Onsager's bound for Se²⁰⁺

In atomic units and in the continuum, 14 electrons around a fixed charge 34 have H = Σ (pᵢ²/2 − 34/rᵢ) + Σ 1/rᵢⱼ, with 91 pairs. Bound the lowest energy E.

Final and intermediate bounds are rounded outwards (lower ones down, upper ones up), with their coefficients rounded in the safe direction. Gaps and percentages come from the printed numbers.

1. Bare shells. The repulsion is positive and can be dropped. The levels −578/n², with 2n² places each, fill as 2, 8, 4, so E ≥ −578·(2 + 8/4 + 4/9) = −23120/9 ≥ −2568.9.

2. Screened shells. Let v = δ/(e^(δr) − 1). Lowering the centrifugal 1/r² to v² + δv makes −34v solvable (Eckart), with levels −(34/n − nδ/2)²/2 for all ℓ < n. Once n²δ ≥ 68 a level counts as 0, which is higher. Their filled sum is at least
S = −(34 − δ/2)² − 4(17 − δ)² = −2312 + 170δ − 17δ²/4, if δ ≥ 68/9, which unbinds n = 3 and leaves 4 of the 14 at zero energy.
A cloud with potential Q(1/r − v) turns p²/2 − 34/r into Q/34 of the screened operator plus 1 − Q/34 of the bare one, and each is filled separately.

3. One kernel for everything. The kernel w = 1/r − v has a positive Fourier transform (Mathieu's inequality), and w(0) = δ/2. So the w-energy of 14 unit charges and a central −Q, self-energies included, isn't negative: Σ 1/rᵢⱼ ≥ QΣ w(rᵢ) − (14 + Q²)δ/4. Here and below, the rows show the best Q from a scan of integers, and a few others.
Q = 7: E ≥ (7/34)S − (27/34)·2568.9 − (14/4 + 49/4)δ ≥ −2516.1 + 19.25δ − 0.875δ², at least −2410.3 for δ = 11.
Q = 9: E ≥ (9/34)S − (25/34)·2568.9 − (14/4 + 81/4)δ ≥ −2500.9 + 21.25δ − 1.125δ², at least −2400.6 for δ = 9.4.
Q = 14: E ≥ (7/17)S − (10/17)·2568.9 − (14/4 + 196/4)δ ≥ −2463.2 + 17.5δ − 1.75δ², at least −2431.3 for δ = 7.6.

4. Onsager's inequality. The kernel (1 − e^(−μr))/r < 1/r is positive definite, and completing its square about a potential u(r)/r with u(0) = 0 gives Σ 1/rᵢⱼ ≥ Σ u(rᵢ)/rᵢ − ½∫(u′² + u″²/μ²)dr − 7μ. For u = Q(1 − rv) the integral term is Q²(δ + δ³/(5μ²))(15 − π²)/36, and (15 − π²)/36 < 1/7. The best μ/δ is near (2Q²/245)^(1/3).
Q = 7, μ = 0.74δ: E ≥ (7/34)S − (27/34)·2568.9 − (49/7 + 49/(35·0.74²) + 14·0.74/2)δ ≥ −2516.1 + 20.26δ − 0.875δ², at least −2399.0 for δ = 12.
Q = 10, μ = 0.93δ: E ≥ (5/17)S − (12/17)·2568.9 − (100/7 + 100/(35·0.93²) + 14·0.93/2)δ ≥ −2493.4 + 25.90δ − 1.25δ², at least −2359.4 for δ = 10.
Q = 14, μ = 1.2δ: E ≥ (7/17)S − (10/17)·2568.9 − (196/7 + 196/(35·1.2²) + 14·1.2/2)δ ≥ −2463.2 + 29.71δ − 1.75δ², at least −2337.2 for δ = 8.5.
Q = 16, μ = 1.3δ: E ≥ (8/17)S − (9/17)·2568.9 − (256/7 + 256/(35·1.3²) + 14·1.3/2)δ ≥ −2448.1 + 30.00δ − 2δ², at least −2335.7 for δ = 7.6.

5. A trial state. For this bound, take the filling 1s² 2p⁶ 2s² 3d⁴, which needn't be the atom's own. Average over determinants and drop exchange. By Newton's theorem each pair repels by at most ⟨1/r⟩ of its later member, so each subshell sees a point charge Z* and can be hydrogenic. Within a nodeless one there is a further factor 1 − C(4n, 2n)/16ⁿ, at most 5/8 for 1s, 0.73 for 2p and 0.78 for 3d. Some combination of hydrogenic 1s and 2s is orthogonal to the 1s already chosen, and serves as 2s with energy at most −Z*²/8.
1s²: Z* = 34 − 5/16 = 33.6875, energy −2·33.6875²/2 ≤ −1134.8
2p⁶: Z* = 34 − 2 − 2.5·0.73 = 30.175, energy −6·30.175²/8 ≤ −682.8
2s²: Z* = 34 − 8 − 0.5 = 25.5, energy −2·25.5²/8 ≤ −162.5
3d⁴: Z* = 34 − 10 − 1.5·0.78 = 22.83, energy −4·22.83²/18 ≤ −115.8
The sum gives E ≤ −2095.9.

Result: −2335.7 ≤ E ≤ −2095.9. Relative to the trial state's total binding, 2095.9, the gaps are 22.6% (no repulsion), 14.5% (Onsager, one kernel) and 11.4% (Onsager). Screening with Q = 16 closes 49.3% of the first gap.

Uncertified slack: at Q = 16 and δ = 7.6 the true one-particle levels are 1s² −520.59, 2s² −96.96, 2p⁶ −94.89, 3s² −30.64, 3p² −29.25. They sum to about −1924.2, against (8/17)S − (9/17)·2568.9 ≈ −1955.5, so step 2 loses 31.3. A numerical mean field with exchange gives −2165.7, which is 69.8 below the trial bound. That leaves 138.7 of the gap 239.8 to Onsager's step and that estimate's own error.

Second case. Onsager's bound for In³⁵⁺. 14 electrons around a fixed charge 49 have H = Σ (pᵢ²/2 − 49/rᵢ) + Σ 1/rᵢⱼ, with 91 pairs.

1. Bare shells. The levels −2401/(2n²), with 2n² places each, fill as 2, 8, 4, so E ≥ −(2401/2)·(2 + 8/4 + 4/9) = −48020/9 ≥ −5336.

2. Screened shells. Their filled sum is at least
S = −(49 − δ/2)² − 4(49/2 − δ)² = −4802 + 245δ − 17δ²/4, if δ ≥ 98/9, which unbinds n = 3 and leaves 4 of the 14 at zero energy.

3. Onsager's inequality. The kernel (1 − e^(−μr))/r < 1/r is positive definite, and completing its square about a potential u(r)/r with u(0) = 0 gives Σ 1/rᵢⱼ ≥ Σ u(rᵢ)/rᵢ − ½∫(u′² + u″²/μ²)dr − 7μ. The best μ/δ is near (2Q²/245)^(1/3).
Q = 7, μ = 0.74δ: E ≥ (1/7)S − (6/7)·5336 − (49/7 + 49/(35·0.74²) + 14·0.74/2)δ ≥ −5260 + 20.26δ − 0.6072δ², at least −5092 for δ = 17.
Q = 10, μ = 0.93δ: E ≥ (10/49)S − (39/49)·5336 − (100/7 + 100/(35·0.93²) + 14·0.93/2)δ ≥ −5228 + 25.90δ − 0.8674δ², at least −5035 for δ = 15.
Q = 14, μ = 1.2δ: E ≥ (2/7)S − (5/7)·5336 − (196/7 + 196/(35·1.2²) + 14·1.2/2)δ ≥ −5184 + 29.71δ − 1.215δ², at least −5003 for δ = 12.
Q = 16, μ = 1.3δ: E ≥ (16/49)S − (33/49)·5336 − (256/7 + 256/(35·1.3²) + 14·1.3/2)δ ≥ −5162 + 30.00δ − 1.388δ², at least −5000 for δ = 11.

4. A trial state.
1s²: Z* = 49 − 5/16 = 48.6875, energy −2·48.6875²/2 ≤ −2370
2p⁶: Z* = 49 − 2 − 2.5·0.73 = 45.175, energy −6·45.175²/8 ≤ −1530
2s²: Z* = 49 − 8 − 0.5 = 40.5, energy −2·40.5²/8 ≤ −410
3d⁴: Z* = 49 − 10 − 1.5·0.78 = 37.83, energy −4·37.83²/18 ≤ −318
The sum gives E ≤ −4628.

Result: −5000 ≤ E ≤ −4628. Relative to the trial state's total binding, 4628, the gaps are 15.3% (no repulsion) and 8.0% (Onsager). Screening with Q = 16 closes 47.5% of the first gap.

Uncertified slack: at Q = 16 and δ = 11 the true one-particle levels are 1s² −1117.4, 2s² −231.3, 2p⁶ −228.3, 3s² −84.2, 3p² −82.1. They sum to about −4400, against (16/49)S − (33/49)·5336 ≈ −4450, so step 2 loses 50. A numerical mean field with exchange gives −4741, which is 113 below the trial bound. That leaves 209 of the gap 372 to Onsager's step and that estimate's own error.

Third case. Onsager's bound for Yb⁵⁶⁺. 14 electrons around a fixed charge 70 have H = Σ (pᵢ²/2 − 70/rᵢ) + Σ 1/rᵢⱼ, with 91 pairs.

1. Bare shells. The levels −2450/n², with 2n² places each, fill as 2, 8, 4, so E ≥ −2450·(2 + 8/4 + 4/9) = −98000/9 ≥ −10889.

2. Screened shells. Their filled sum is at least
S = −(70 − δ/2)² − 4(35 − δ)² = −9800 + 350δ − 17δ²/4, if δ ≥ 140/9, which unbinds n = 3 and leaves 4 of the 14 at zero energy.

3. One kernel for everything.
Q = 7: E ≥ (1/10)S − (9/10)·10889 − (14/4 + 49/4)δ ≥ −10781 + 19.25δ − 0.425δ², at least −10564 for δ = 23.
Q = 9: E ≥ (9/70)S − (61/70)·10889 − (14/4 + 81/4)δ ≥ −10749 + 21.25δ − 0.5465δ², at least −10543 for δ = 19.
Q = 14: E ≥ (1/5)S − (4/5)·10889 − (14/4 + 196/4)δ ≥ −10672 + 17.5δ − 0.85δ², at least −10610 for δ = 16.

4. Onsager's inequality. The kernel (1 − e^(−μr))/r < 1/r is positive definite, and completing its square about a potential u(r)/r with u(0) = 0 gives Σ 1/rᵢⱼ ≥ Σ u(rᵢ)/rᵢ − ½∫(u′² + u″²/μ²)dr − 7μ. The best μ/δ is near (2Q²/245)^(1/3).
Q = 7, μ = 0.74δ: E ≥ (1/10)S − (9/10)·10889 − (49/7 + 49/(35·0.74²) + 14·0.74/2)δ ≥ −10781 + 20.26δ − 0.425δ², at least −10540 for δ = 24.
Q = 10, μ = 0.93δ: E ≥ (1/7)S − (6/7)·10889 − (100/7 + 100/(35·0.93²) + 14·0.93/2)δ ≥ −10734 + 25.90δ − 0.6072δ², at least −10458 for δ = 21.
Q = 14, μ = 1.2δ: E ≥ (1/5)S − (4/5)·10889 − (196/7 + 196/(35·1.2²) + 14·1.2/2)δ ≥ −10672 + 29.71δ − 0.85δ², at least −10413 for δ = 17.
Q = 15, μ = 1.2δ: E ≥ (3/14)S − (11/14)·10889 − (225/7 + 225/(35·1.2²) + 14·1.2/2)δ ≥ −10656 + 29.99δ − 0.9108δ², at least −10410 for δ = 16.

5. A trial state.
1s²: Z* = 70 − 5/16 = 69.6875, energy −2·69.6875²/2 ≤ −4856
2p⁶: Z* = 70 − 2 − 2.5·0.73 = 66.175, energy −6·66.175²/8 ≤ −3284
2s²: Z* = 70 − 8 − 0.5 = 61.5, energy −2·61.5²/8 ≤ −945
3d⁴: Z* = 70 − 10 − 1.5·0.78 = 58.83, energy −4·58.83²/18 ≤ −769
The sum gives E ≤ −9854.

Result: −10410 ≤ E ≤ −9854. Relative to the trial state's total binding, 9854, the gaps are 10.5% (no repulsion), 7.0% (Onsager, one kernel) and 5.6% (Onsager). Screening with Q = 15 closes 46.3% of the first gap.

Uncertified slack: at Q = 15 and δ = 16 the true one-particle levels are 1s² −2336.8, 2s² −519.0, 2p⁶ −514.8, 3s² −205.2, 3p² −202.3. They sum to about −9615, against (3/14)S − (11/14)·10889 ≈ −9689, so step 2 loses 74. A numerical mean field with exchange gives −10026, which is 172 below the trial bound. That leaves 310 of the gap 556 to Onsager's step and that estimate's own error.